16 s and d bosons between the U(5), O(6) and SU(3) limits: the lowest L = 2 level

In the interacting boson model of a nucleus, 16 bosons occupy one s and five d states. With n_d the number of d bosons, d̃_m = (−1)^m d_(−m) and T_k = [d† × d̃] coupled to rank k,
H = 130 n_d − Q·Q − T₄·T₄, Q = d†s + s†d̃ − 0.8 (√7/2) T₂,
in units of the quadrupole strength. Bound E, the lowest energy with angular momentum L = 2.

After allowing for any numerical error, bounds are rounded outwards (lower ones down, upper ones up), and gaps come from the printed numbers. In the pair matrices, diagonal elements are rounded down, and the others away from zero.

Q = 0.2 Q′ + 0.8 Q″ mixes generators of O(6) and SU(3), so Q·Q = 0.2 Q′·Q′ + 0.8 Q″·Q″ − 0.28 T₂·T₂. In the labels σ of O(6) and τ of O(5), Q′·Q′ = σ(σ + 4) − τ(τ + 3), while Q″·Q″ = C/2 − 3L(L + 1)/8 with the SU(3) Casimir C = λ² + μ² + λμ + 3λ + 3μ, and T₂·T₂ = [4n_d(n_d + 5) − 4τ(τ + 3) + L(L + 1)]/14. Also T₄·T₄ = 18n_d(n_d + 5)/35 − [3τ(τ + 3) + L(L + 1)]/14. So at L = 2, H = f − 0.2 σ(σ + 4) − 0.4 C, with f = (4474/35) n_d − (76/175) n_d² + (117/350) τ(τ + 3) + 411/175, and E is at least the sum of the parts' minima. This L allows τ = 1, 2, 4, 5, 7, … with n_d = τ, τ + 2, …, and f is least at n_d = 1, τ = 1. With σ ≤ 16 and C ≤ 32·35 (at λ = 32, μ = 0), E ≥ 131.08 − 64 − 448 ≥ −380.92. The first two parts both conserve τ, and together are tridiagonal in n_d, since σ(σ + 4) = 16·20 − P†P with P = d̃·d̃ − s². At τ = 1 the diagonal is (109.08, 61821/175, 20901/35, 147141/175, 189729/175, 232269/175, 274761/175, 1812.6) and the off-diagonal −0.2·(√2940, √5616, √7260, √7488, √6300, √4080, √1596), with no eigenvalue below 108.59. Next, τ = 2 has none below 231.47, τ = 4 none below 477.91 and τ = 5 none below 601.46, nor do the remaining τ. So E ≥ 108.59 − 448 ≥ −339.41.

H is also a sum over 120 pairs, once one-body terms are shared among 15 partners. On the pair states (s², d²) of spin 0, (sd, d²) of spin 2 and d² of spin 4, the pair Hamiltonian, rounded so that its lowest eigenvalues can only fall, is [−0.6667, −4.4722; −4.4722, 10.9706], [6.072, 2.9934; 2.9934, 16.262] and 16.142, with lowest eigenvalues ≥ −2.1869, 5.2577 and 16.142. So E ≥ 120·(−2.1869) ≥ −262.43. Fixing ⟨L·L⟩ = 6 gives −138.01. That optimum is no state, since its unrounded moments give ⟨|d†s − s†d̃|²⟩ ≈ −57 and ⟨T₃·T₃⟩ ≈ −3.9.

Squares of one-body operators can't be negative, so they can be subtracted from H first, as can any multiple of L·L − 6, which vanishes in this sector. The best choice, rounded, is O₁†·O₁ + 1.82 (L·L − 6), with O₁ = −0.4 d†s + 2.3 s†d̃ + 0.3 (√7/2) T₂. The pair matrices become [−0.6824, −0.3578; −0.3578, 30.4043], [−0.4315, 1.927; 1.927, 25.1582] and −0.5993, with lowest eigenvalues ≥ −0.6866, −0.5758 and −0.5993. So E ≥ 120·(−0.6866) ≥ −82.40. Unrounded, the bound is −81.41. Reoptimized, it falls to −111.14 without the squares of rank 2, while any other one kind can be left out to these digits.

The lowest L = 2 states of the three symmetry limits, and diagonalization (885 states), give upper bounds. The relaxations' moments are uncertified.
source | bound on E | ⟨n_d⟩ | ⟨n_d²⟩ | ⟨Q·Q⟩ | ⟨T₄·T₄⟩
U(5) vibrator | ≤ 21.09 | 1.00 | 1.00 | 107.12 | 1.80
O(6) γ-soft rotor | ≤ 542.53 | 7.18 | 55.82 | 344.54 | 45.87
SU(3) rotor | ≤ 779.20 | 10.35 | 110.98 | 488.41 | 78.53
diagonalization | ≤ 4.30 | 1.18 | 1.73 | 146.46 | 2.61
with squares (30 ms) | ≥ −81.41 | 0.22 | 1.75 | 108.93 | 0.65
pairs and L·L (20 ms) | ≥ −138.01 | 0.68 | 10.89 | 218.20 | 8.33
So −81.41 ≤ E ≤ 4.30, with the lower bound from the unrounded squares, which aren't printed. Relative to the quadrupole energy 146.46, the gaps are 263% for the separate Casimirs, 235% for the tridiagonal bound, 97% for pairs with ⟨L·L⟩ fixed and 59% with squares. Those last two fix only the mean of L·L, and mixing 1/176 of the true L = 32 level into the L = 0 one meets that at the energy (1/176)·1937.05 + (175/176)·(−92.19) ≈ −80.66, which no positivity condition could exclude.

Two lower bounds and the upper bound, for even L up to 8:
L | tridiagonal | with squares | E ≤
0 | −464.40 | −92.29 | −92.19
2 | −339.41 | −81.41 | 4.30
4 | −211.05 | −55.76 | 103.79
6 | −79.33 | −15.28 | 206.92
8 | 55.74 | 39.97 | 314.07
E(2) − E(0) lies between 10.78 and 96.59, and the ratio [E(4) − E(0)]/[E(2) − E(0)] between 0.37 and 18.18.